Local-energy lower bounds in the ¹Pᵉ sector of charges −1, −1, +3/2 with masses 1, 1, 0.5

Particles 1, 2 and 3 have charges −1, −1, +3/2 and masses 1, 1, 0.5, and move in continuous space. The first two are identical, with spin ½. With ħ = 1,
H = p₁²/2 + p₂²/2 + p₃² − 1.5/r₁ − 1.5/r₂ + 1/r₁₂,
where r₁ and r₂ are measured from particle 3 and p₃ = −p₁ − p₂.
The ¹Pᵉ sector has L = 1, even parity and symmetry in the positions of 1 and 2. It has no s orbitals, so its continuum starts at E∞ = −0.09375, the 2p energy of the pair (1, 3), whose reduced mass is 1/3. Bound the bottom E₁ of its spectrum from below without knowing any higher level, with gaps relative to the binding energy B = E∞ − E₁.

Bounds and the final range are rounded outwards (lower ends down, upper ends up). Gaps come from the printed numbers.

Barta's inequality. Every function of the sector with L_z = 1 is A times a function of r₁, r₂, r₁₂, with wⱼ = xⱼ + iyⱼ and A = w₁z₂ − z₁w₂. Exchange symmetry forces a node on r₁ = r₂. Take φ = N exp(−S) with N = A(r₂² − r₁²), which needn't be normalizable. Writing ψ = φf gives ⟨H⟩ = ∫ |φ|² Σᵢ|∇ᵢf|²/(2mᵢ) + ⟨Hφ/φ⟩, so E₁ is at least the infimum of the local energy Hφ/φ = V + Σᵢ(ΔᵢS − |∇ᵢS|² + 2∇ᵢS·∇ᵢN/N)/(2mᵢ), as the kinetic energy annihilates N. The poles of the potential V cancel if S's slope in each distance is exactly that pair's reduced mass times its attraction, divided by 1 plus the order of N's zero where that pair meets, here (1/3) × 1.5/2 and −0.5 × 1/3. That gives S₀ = 0.25r₁ + 0.25r₂ − (1/6)r₁₂ and, with θᵢ the angle at particle i,
Hφ/φ = −31/144 + (1/24) cos θ₁ + (1/24) cos θ₂ − 0.125 cos θ₃ + (1.5 + cos θ₃)/(r₁ + r₂),
whose last term is positive and vanishes far out. The rest is least on a straight line, since a stationary triangle would need all three cosines' coefficients to share a strict sign. With particle 1, 2 or 3 in the middle it is −49/144, −49/144 or −1/144, so E₁ ≥ −49/144. Dropping the repulsion and p₃² gives −0.40625, which is worse. From above, 142 Hylleraas terms give E₁ ≤ −0.1031766, which sets the scale B ≈ 0.009427.

Cubic corrections. Take S = S₀ + P/(ℓ² + r₁² + r₂²) with ℓ = 30, where the cubic P leaves those slopes unchanged wherever two particles meet. Hφ/φ is concave in P, so the best P solves a convex problem. Its terms were dropped one at a time, always the one least missed on a sample of triangles. The table admits them in the reverse order, and gives the best bound so far:
term added | E₁ ≥ | gap/B
(r₁³ + r₂³) | −0.231 | 14
(r₁ + r₂)(r₁r₂ − r₁₂²) | −0.1921 | 9.4
[r₁r₂(r₁ + r₂ − r₁₂) + r₁₂(r₁² + r₂²)/2] | −0.1835 | 8.5
r₁₂³ | −0.1582 | 5.8
r₁₂² | −0.1367 | 3.6
(r₁² + r₂²) | −0.1367 | 3.6
With all the terms, ℓ = 10 gives −0.1498, ℓ = 60 gives −0.1555 and ℓ = 200 gives −0.1933.

Certificates. Clearing denominators turns Hφ/φ − E into a polynomial of degree 12, and its Bernstein coefficients are checked to be nonnegative on boxes of size and shape that cover all triangles, however large. With P's coefficients rounded, which can cost a little,
P = −0.25(r₁³ + r₂³) proves E₁ ≥ −0.232;
P = −0.16(r₁³ + r₂³) − 0.098(r₁ + r₂)(r₁r₂ − r₁₂²) proves E₁ ≥ −0.1929;
P = 2.35r₁₂² − 0.214(r₁³ + r₂³) − 0.127r₁₂³ − 0.219(r₁ + r₂)(r₁r₂ − r₁₂²) + 0.228[r₁r₂(r₁ + r₂ − r₁₂) + r₁₂(r₁² + r₂²)/2] proves E₁ ≥ −0.137. On a few triangles, the local energy of S₀ compares as follows with that for the last P, whose three parts use the unrounded slopes:
r₁, r₂, r₁₂ | Hφ/φ for S₀ | S's three slopes | V | terms linear in S | quadratic term | Hφ/φ
10, 20, 10 | −0.257 | 0.219, 0.122, −0.0583 | −0.1250 | 0.1715 | −0.1565 | −0.1100
10, 20, 20 | −0.141 | 0.230, 0.146, −0.0125 | −0.175 | 0.182 | −0.126 | −0.119
10, 50, 60 | 0.001 | 0.289, 0.0731, 0.0246 | −0.163 | 0.163 | −0.101 | −0.101
30, 40, 50 | −0.136 | 0.165, 0.0807, 0.0765 | −0.068 | 0.023 | −0.069 | −0.114
40, 50, 10 | −0.313 | 0.173, 0.0946, −0.0838 | 0.0325 | −0.0013 | −0.1048 | −0.0736
60, 80, 100 | −0.146 | 0.152, 0.0487, 0.0937 | −0.0338 | 0.0044 | −0.0591 | −0.0885

What holds the cubic bound down at ℓ = 30. The dual optimum (uncertified) is a distribution over the triangles where Hφ/φ is least, here with r₁ ≤ r₂. Each row merges nearby triangles and shows the heaviest:
weight | r₁, r₂, r₁₂
40% | 24.4, 65.1, 82.5
23% | 9.70, 9.70, ≈ 0 (flat)
23% | infinitely large, as ≈ 0 : 1.00 : 1.00 (flat)
11% | ≈ 0, 22.9, 22.9 (flat)
3% | infinitely large, as 1.00 : 1.00 : ≈ 0 (flat)
< 1% | all others

Higher degrees. Take S = S₀ + P/(ℓ² + r₁² + r₂²)ⁿ, with P of degree 2n + 1 and ℓ from a coarse scan:
n | coefficients | ℓ | E₁ ≥ | gap/B | seconds
1 | 6 | 30 | −0.1367 | 3.6 | 0.5
2 | 23 | 30 | −0.10505 | 0.20 | 1
3 | 55 | 30 | −0.103334 | 0.017 | 8
4 | 106 | 30 | −0.1031934 | 0.0018 | 50
So −0.1031934 ≤ E₁ ≤ −0.1031766. The binding energy lies between 0.0094266 and 0.0094434.